Counting the vibrational levels of ⁷⁹Br⁻–²⁰Ne

Let ρ = r/(4 Å) > 0 be the scaled separation in ⁷⁹Br⁻–²⁰Ne, and u = 1/ρ. Without rotation, in cm⁻¹,

H = −B d²/dρ² + V, B = 0.06606, V = −117.4u⁴ + 218.8u⁶ − 942u⁸ + 1232.7u¹⁰ − 589.9u¹² + 106.6u¹⁴.

B belongs to the reduced mass 15.95 daltons. V was fitted to counterpoise-corrected CCSD(T) energies in a diffuse triple-zeta basis from 3.4 to 7.9 Å (rms error 0.08% of the depth), so its coefficients are not the true long-range constants. The rounded numbers define H, whose continuum starts at 0.

Bound the number N of negative eigenvalues, and the scattering length of this model. All claims are about this model, not about experiment.

Bounds on the scattering length, and figures marked "at least" or "at most", are rounded outwards (lower ones down, upper ones up).

The substitution ψ(ρ) = ρφ(u) turns ⟨H⟩/B into ∫(φ′² + qφ²)du, where bound states have φ(0) = 0, and

q = V/(Bu⁴) ≈ −1777 + 3312u² − 14260u⁴ + 18660u⁶ − 8930u⁸ + 1614u¹⁰.

The long tail is now a finite well, since q ≥ 0 beyond u ≈ 1.14709. Bargmann's bound is the integral of u|q| over that well, about 1169.22 − 1433.64 + 5414.36 − 6992.14 + 3522.22 − 697.93 = 982.09, so N ≤ 982.

The curve Au⁶ − Cu⁴ is solvable at zero energy, by u·exp(−√(A/B)u²/2) times Laguerre polynomials, and gains a level each time C/√(AB) passes 3, 7, 11, …. It lies under V for A = 130 and C = 226.3, as 108.9 + 88.8u² − 942u⁴ + 1232.7u⁶ − 589.9u⁸ + 106.6u¹⁰ ≥ 0. Then C/√(AB) = 77.22, so N ≤ 19.

By Sturm's oscillation theorem, N is the number of nodes of the solution of φ″ = qφ that decays into the repulsive wall; it need not vanish at u = 0. Enclose q between staircases and integrate from a point beyond which q ≥ 0. The higher staircase, started with φ = 0, raises H and can only lose nodes. The lower one, started with φ′ = 0, can only gain them. On 5 steps of 0.23, with the phase 0.23√(−q) of each step in units of π:

u | q at most | phase | nodes so far | q at least | phase | nodes so far
1.15 to 0.92 | 40 | – | 0 | −1760 | 3.07 | 3
0.92 to 0.69 | −1750 | 3.06 | 3 | −1940 | 3.22 | 6
0.69 to 0.46 | −1550 | 2.88 | 6 | −1840 | 3.14 | 9
0.46 to 0.23 | −1540 | 2.87 | 9 | −1640 | 2.96 | 12
0.23 to 0 | −1630 | 2.96 | 12 | −1780 | 3.09 | 15

These staircases give 12 ≤ N ≤ 15. Once the two counts agree, no level crosses zero between the staircases, and the scattering length −4φ′(0)/φ(0) Å lies between theirs. Starting from u = 1.4:

steps | N | scattering length (Å) | time
16 | 13 to 15 | no bound | 50 ms
64 | 14 | [−228, 34] | 200 ms
256 | 14 | [−106, −32] | 10 ms
1024 | 14 | [−74, −58] | 60 ms
4096 | 14 | [−67.9, −64.3] | 300 ms
16384 | 14 | [−66.53, −65.66] | 900 ms

So ⁷⁹Br⁻–²⁰Ne has exactly 14 vibrational levels in this model. Bargmann's integral is 70.1 times that, and the solvable curve has 5 too many. The semiclassical count, the integer part of ∫√(−q)du/π + 1/4 = 14.619, is right. Gribakin and Flambaum's estimate of the length is −168.626 tan 14.1191740π = −66.258 Å, which is not excluded. Some other isotopes, with 16384 steps:

pair | B | semiclassical | N | scattering length (Å)
⁷⁹Br⁻–²¹Ne | 0.06355 | 14.90 | 14 | [−532.8, −524.6]
⁸¹Br⁻–²¹Ne | 0.0632 | 14.94 | 14 | [−922, −899]
⁷⁹Br⁻–²²Ne | 0.06126 | 15.17 | 15 | [292.0, 295.2]
⁸¹Br⁻–²²Ne | 0.06094 | 15.21 | 15 | [224.8, 227.0]

Gaps and ratios use the printed bounds unless stated. Intermediate decimals and uncertified values are each rounded from full precision.